Ground state of a quantum graph with one independent loop and ten Dirichlet ends

The wires are AB, AC, BD, CE, DF, EM, FG, FI, GH, IJ, IL, JK, JM, KN, AO, BO, CO, DO, EO, GO, KO, LO, LO, MO of length 1. On each, the Hamiltonian is −d²/dx². At an end marked O, ψ = 0. At the vertices A to N, ψ is continuous and its outgoing slopes add up to zero. Bound the lowest level λ₁.

Bounds are rounded outwards (lower ones down, upper ones up), and the tabulated energies are rounded up. Gaps come from the printed bounds.

The total length is 24, and cutting GH or KN would isolate a part from O, so rearrangement onto an interval with one free end gives λ₁ ≥ π²/2304 ≥ 0.00428.

The torsion function w solves −w″ = 1. Its vertex values, named after the vertices, obey Σ(own − neighbour's)/ℓ = Σℓ/2, summed over a vertex's wires, of lengths ℓ:

6A − 2B − 2C = 3
−2A + 6B − 2D = 3
−2A + 6C − 2E = 3
−2B + 6D − 2F = 3
−2C + 6E − 2M = 3
−2D + 6F − 2G − 2I = 3
−2F + 6G − 2H = 3
−2G + 2H = 1
−2F + 6I − 2J − 2L = 3
−2I + 6J − 2K − 2M = 3
−2J + 6K − 2N = 3
−2I + 6L = 3
−2E − 2J + 6M = 3
−2K + 2N = 1

So (A, B, C, D, E, F, G, H, I, J, K, L, M, N) = (230, 247, 230, 298, 247, 434, 359, 430, 432, 434, 359, 215, 298, 430)/142.

wire | ℓ | w, with x from the first end | maximum | ∫w | ∫w²
AB | 1 | 115/71 + 44x/71 − x²/2 | 1.812 at x = 44/71 | 1.7629 | 3.110
AC | 1 | 115/71 + x/2 − x²/2 | 1.745 at x = 1/2 | 1.7031 | 2.902
BD | 1 | 247/142 + 61x/71 − x²/2 | 2.109 at x = 61/71 | 2.0023 | 4.022
CE | 1 | 115/71 + 44x/71 − x²/2 | 1.812 at x = 44/71 | 1.7629 | 3.110
DF | 1 | 149/71 + 207x/142 − x²/2 | 3.056 at F | 2.6608 | 7.158
EM | 1 | 247/142 + 61x/71 − x²/2 | 2.109 at x = 61/71 | 2.0023 | 4.022
FG | 1 | 217/71 − 2x/71 − x²/2 | 3.056 at F | 2.8756 | 8.294
FI | 1 | 217/71 + 69x/142 − x²/2 | 3.174 at x = 69/142 | 3.1326 | 9.815
GH | 1 | 359/142 + x − x²/2 | 3.028 at H | 2.8615 | 8.210
IJ | 1 | 216/71 + 73x/142 − x²/2 | 3.174 at x = 73/142 | 3.1326 | 9.815
IL | 1 | 216/71 − 73x/71 − x²/2 | 3.042 at I | 2.3615 | 5.773
JK | 1 | 217/71 − 2x/71 − x²/2 | 3.056 at J | 2.8756 | 8.294
JM | 1 | 217/71 − 65x/142 − x²/2 | 3.056 at J | 2.6608 | 7.158
KN | 1 | 359/142 + x − x²/2 | 3.028 at N | 2.8615 | 8.210
AO | 1 | 115/71 − 159x/142 − x²/2 | 1.620 at A | 0.8932 | 1.018
BO | 1 | 247/142 − 88x/71 − x²/2 | 1.739 at B | 0.9531 | 1.162
CO | 1 | 115/71 − 159x/142 − x²/2 | 1.620 at C | 0.8932 | 1.018
DO | 1 | 149/71 − 227x/142 − x²/2 | 2.099 at D | 1.1326 | 1.651
EO | 1 | 247/142 − 88x/71 − x²/2 | 1.739 at E | 0.9531 | 1.162
GO | 1 | 359/142 − 144x/71 − x²/2 | 2.528 at G | 1.3474 | 2.350
KO | 1 | 359/142 − 144x/71 − x²/2 | 2.528 at K | 1.3474 | 2.350
LO | 1 | 215/142 − 72x/71 − x²/2 | 1.514 at L | 0.8404 | 0.899
LO | 1 | 215/142 − 72x/71 − x²/2 | 1.514 at L | 0.8404 | 0.899
MO | 1 | 149/71 − 227x/142 − x²/2 | 2.099 at M | 1.1326 | 1.651

For a positive function, the least value of −w″/w is a lower bound (Barta), so λ₁ ≥ 1/max w ≥ 0.3150. As a trial state, w gives λ₁ ≤ ∫w/∫w² ≈ 44.989/104.05, at most 0.4324.

Grounding one more vertex (ψ = 0 there) gives a lowest level of at most λ₂. The new torsion function peaks at 3.100 for A, 3.050 for B, 3.100 for C, 2.913 for D, 3.050 for E, 2.697 for F, 2.901 for G, 2.999 for H, 2.309 for I, 2.697 for J, 2.901 for K, 2.854 for L, 2.913 for M and 2.999 for N. With I grounded it has A = 83/55, B = 167/110, C = 83/55, D = 17/11, E = 167/110, F = 89/55, G = 199/110, H = 127/55, J = 89/55, K = 199/110, L = 1/2, M = 17/11, N = 127/55 and peaks at H and at N, so Barta gives λ₂ ≥ 0.433.

The energy of w is 44.989/104.05 ≈ 0.4324, and its variance is 24/104.05 − 0.4324² ≈ 0.0437. Temple's bound is 0.4324 − 0.0437/(0.433 − 0.4324), which leaves nothing. Each further step solves −v″ = w and replaces w by v. The table gives its energy and variance, and Temple's bound both with λ₂ ≥ 0.433 and with λ₂ ≥ 0.626, which an exact count of levels proves.

step | upper | variance | lower, with 0.433 | with 0.626 | smaller gap/upper | time so far
1 | 0.4324 | 0.0437 | no bound | 0.2066 | 52% | <1 ms
2 | 0.41172 | 0.002314 | 0.3029 | 0.4009 | 2.6% | 3 ms
3 | 0.40807 | 0.0004705 | 0.3891 | 0.4059 | 0.53% | 7 ms
4 | 0.407273 | 0.0001024 | 0.40329 | 0.40680 | 0.12% | 10 ms

With the bound on λ₂ at 1.54 times the last energy, this converges slowly. On a wire of length ℓ, a solution of energy k² is fixed by its end values, which allows an exact count. The number of levels below k² is Σ⌊kℓ/π⌋ plus the number of negative Gaussian pivots of the vertex matrix with diagonal Σ cot kℓ and off-diagonals −1/sin kℓ.

Here every kℓ is below π, so only the pivots count.

k | pivots, A to N | count
0.638 | 4.05, 3.35, 3.20, 3.17, 3.16, 3.15, 3.15, 0.454, 2.40, 2.87, 3.06, 2.24, 1.38, 9.2×10⁻⁵ | 0
0.6381 | 4.05, 3.35, 3.20, 3.17, 3.16, 3.15, 3.15, 0.454, 2.40, 2.87, 3.06, 2.23, 1.38, −0.0016 | 1

The count alone gives 0.40704 ≤ λ₁ ≤ 0.40718.